Free energy of a sixteen-vertex model on the square lattice

Each edge of the infinite square lattice is empty (0) or carries a bond (1). A vertex has Boltzmann weight 1 with one bond, two bonds in line or three bonds; 3 with four bonds; and is otherwise forbidden. Bound κ = lim Z^(1/N), where Z sums these weights on a rectangle of N vertices, with the outgoing edges free. The free energy per vertex is −kT ln κ.

Bounds are rounded outwards (lower ones down, upper ones up), and the gaps between them come from the printed numbers.

Let λₙ and μₙ be the growth factors of Z per row on an open strip and on a cylinder, with rows of n vertices. Building Z column by column instead uses a matrix S that is symmetric, because the weights are mirror symmetric. Rayleigh's principle for S, with half of a strip as trial vector, gives κ^(n−m) ≥ λₙ/λₘ for even m < n, and tr Sⁿ gives κⁿ ≤ μₙ for even n (Calkin–Wilf).

Each growth factor is the top eigenvalue of a transfer matrix T, in which a row stands for the n edges that lead to the next. Rows equivalent under spatial symmetry form one class. Entry (i, j) sums the weights of all rows of class j that can follow one of class i. Rows that are forbidden, or that nothing can follow, are left out.

With no vertices a row is one free edge, so λ₀ = 2.
Strip of 1, on 0, 1: T = [3 2; 2 6], so λ₁ = 7.
Strip of 2, on 00, 01, 11: T = [5 6 2; 3 12 6; 2 12 20] has the characteristic factor x³ − 37x² + 306x − 576, so λ₂ ≈ 26.135.
Cylinder of 2, joined both ways round, on 00, 01, 11: T = [3 2 2; 1 7 4; 2 8 12] has the characteristic factor x³ − 22x² + 103x − 136, so μ₂ ≈ 16.141.
Strip of 3, on 000, 001, 010, 011, 101, 111: T = [8 10 5 6 3 2; 5 19 3 12 10 6; 5 6 17 20 2 6; 3 12 10 40 6 20; 3 20 2 12 32 20; 2 12 6 40 20 68], so λ₃ ≈ 99.711.
Cylinder of 3, on 000, 001, 011, 111: T = [4 9 3 2; 3 11 12 4; 1 12 26 12; 2 12 36 40] has the characteristic factor x³ − 81x² + 1416x − 6125, so μ₃ ≈ 58.631.
Strip of 4, on 0000, 0001, 0010, 0011, 0101, 0110, 0111, 1001, 1011, 1111: T = [13 16 16 10 10 5 6 5 6 2; 8 31 10 19 19 3 12 16 20 6; 8 10 32 19 20 17 20 3 12 6; 5 19 19 56 20 10 40 10 40 20; 5 19 20 20 56 10 40 10 38 20; 5 6 34 20 20 58 68 2 12 20; 3 12 20 40 40 34 136 6 40 68; 5 32 6 20 20 2 12 52 64 20; 3 20 12 40 38 6 40 32 128 68; 2 12 12 40 40 20 136 20 136 232] maps (13, 27, 28, 60, 59, 61, 132, 57, 127, 285) to (4953, 10411, 10672, 22890, 22628, 23411, 50511, 21975, 48663, 109150), so 4953/13 ≤ λ₄ ≤ 10411/27. Numerically, λ₄ ≈ 382.98.
Cylinder of 4, on 0000, 0001, 0011, 0101, 0111, 1111: T = [7 16 12 6 4 2; 4 23 20 10 17 4; 3 20 42 10 44 12; 3 20 20 31 44 12; 1 17 44 22 98 40; 2 16 48 24 160 136] maps (6, 13, 29, 29, 65, 149) to (1330, 2894, 6434, 6405, 14471, 32972), so 6405/29 ≤ μ₄ ≤ 14471/65. Numerically, μ₄ ≈ 221.84.

Each eigenvalue lies between a Rayleigh quotient and the largest ratio (Tv)ᵢ/vᵢ of a positive vector (Collatz–Wielandt), and what follows uses those enclosures unrounded, or the exact values. The table skips some odd n, takes the best m, and gives the least gap so far in ln κ over the estimated entropy, Δ ≈ 0.747 per vertex.
n | m | κ ≥ | κ ≤ | gap/Δ | time
1 | 0 | 3.5000 | – | – | <0.01 s
2 | 0 | 3.6148 | 4.0176 | 14% | <0.01 s
3 | 2 | 3.8152 | – | 6.9% | <0.01 s
4 | 2 | 3.8280 | 3.8594 | 1.1% | <0.01 s
5 | 4 | 3.8487 | – | 0.37% | <0.01 s
6 | 4 | 3.8498 | 3.8525 | 0.094% | <0.01 s
8 | 6 | 3.85186 | 3.85209 | 0.0080% | <0.01 s
10 | 8 | 3.852038 | 3.852058 | 0.00070% | 0.01 s
12 | 10 | 3.8520540 | 3.8520558 | 6.3×10⁻⁵% | 0.05 s
14 | 12 | 3.852055446 | 3.852055593 | 5.1×10⁻⁶% | 0.2 s
15 | 14 | 3.852055563 | – | 1.0×10⁻⁶% | 0.2 s

Altogether 3.852055563 ≤ κ ≤ 3.852055593, so 1.3486069182 ≤ ln κ ≤ 1.3486069261. With all weights raised to the powers 1 ∓ 0.0002, μ₁₄ gives κ ≤ 3.851592371 and κ ≤ 3.852518985. As ln κ is convex in that power, chords to κ ≥ 3.852055563 bound its slope, the mean log weight per vertex: 0.60126 ≤ ⟨ln w⟩ ≤ 0.60149. So the entropy has 0.74711 ≤ ln κ − ⟨ln w⟩ ≤ 0.74735.